A two-electron InP quantum dot in a magnetic field

Two electrons move in a continuous plane with ħω₀ = 10 meV of parabolic confinement and a perpendicular field of 9 T. InP is modelled by one band with m* = 0.08, dielectric constant 12.5 and |g*| = 1.3, taking 1 hartree = 27211.4 meV and μ_B = 0.057884 meV/T as exact. Is the ground state a singlet or a triplet?

Bounds on ε, on energies and on the fields at which levels change order are rounded outwards (lower ones down, upper ones up). Percentages come from the printed bounds.

In meV, ½ħω_c = 0.057884 × 9/0.08 = 6.51195, ħω = √(10² + 6.51195²) = 11.9334, and the effective hartree is 27211.4 × 0.08/12.5² = 13.9322. So the relative motion is p² + r²/4 + λ/r with λ = √(13.9322/11.9334) = 1.08051. If λ/r raises its lowest level of angular momentum m by ε, the energy is 11.9334(2 + m + ε) − 6.51195m, less 1.3 × 0.057884 × 9 = 0.67724 for the triplets of odd m. Only m ≥ 0 can win.

In the free state, Bazley gives ε ≥ min(λ/⟨r⟩, 2), and first order ε ≤ λ⟨r⟩/(2m + 1). The tangent 1/r ≥ 3/2a − r²/2a³ leaves an oscillator.
m | ⟨r⟩ | Bazley | a | tangent | first order
0 | √(π/2) | 0.862 | 1.7 | 0.9534 + 1(√0.5601 − 1), so 0.701 | 1.355
1 | (3/2)√(π/2) | 0.574 | 2.1 | 0.77179 + 2(√0.76665 − 1), so 0.522 | 0.678
2 | (15/8)√(π/2) | 0.459 | 2.5 | 0.6483 + 3(√0.8617 − 1), so 0.433 | 0.508

Now let f be that state times n powers of r. Rayleigh–Ritz gives upper bounds, and the inner projection λ/r ≥ λ|g⟩⟨g|r|g⟩⁻¹⟨g|, on the functions g = (free Hamiltonian − energy)f, gives lower ones.
m | at λ = 0 | simple bounds | n = 8
0 | 23.867 | [34.153, 40.037] | [36.57677, 36.57678]
1 | 28.611 | [35.460, 36.702] | [36.27367, 36.27368]
2 | 34.710 | [40.187, 40.772] | [40.62115, 40.62116]
The tangent at a = 2.9 puts m = 3 above 43.959 even with the Zeeman term, and rises by about 4.9 for each further m. So the ground state is the m = 1 triplet, with the m = 0 singlet 0.30309 to 0.30311 meV higher. Of the listed m, the simple bounds would leave m = 0 and 1 open.

The first five m have these energies at other fields, where a higher m may lie lower.
B (T) | ħω | λ | m = 0 | m = 1 | m = 2 | m = 3 | m = 4
0 | √(100 + 0²) = 10.00 | 1.180 | [31.436, 31.437] | [36.982, 36.983] | [45.399, 45.400] | [54.548, 54.549] | [64.000, 64.001]
2.25 | √(100 + 1.628²) = 10.13 | 1.173 | [31.789, 31.790] | [35.628, 35.629] | [42.706, 42.707] | [50.183, 50.184] | [58.304, 58.305]
4.5 | √(100 + 3.256²) = 10.52 | 1.151 | [32.820, 32.821] | [35.125, 35.126] | [41.095, 41.096] | [47.143, 47.144] | [54.179, 54.180]
13.5 | √(100 + 9.768²) = 13.98 | 0.9983 | [41.917, 41.918] | [39.478, 39.479] | [42.790, 42.791] | [44.966, 44.967] | [49.539, 49.540]
18 | √(100 + 13.02²) = 16.42 | 0.9211 | [48.187, 48.188] | [43.937, 43.938] | [46.592, 46.593] | [47.523, 47.524] | [51.563, 51.564]
27 | √(100 + 19.536²) = 21.947 | 0.7968 | [62.065, 62.066] | [54.802, 54.803] | [56.782, 56.783] | [55.866, 55.867] | [59.483, 59.484]

These selected pairs of levels provably change order:
m | n | between (T) | width/upper end | time
0 and 1 | 2 | 8.407 and 8.434 | 0.32% | 0.33 s
0 and 1 | 3 | 8.42509 and 8.42606 | 0.012% | 0.27 s
0 and 1 | 4 | 8.42575 and 8.42581 | 0.00071% | 0.29 s
0 and 1 | 6 | 8.42578 and 8.42580 | 0.00024% | 0.28 s
1 and 3 | 8 | 32.47379 and 32.47380 | 3.1×10⁻⁵% | 0.36 s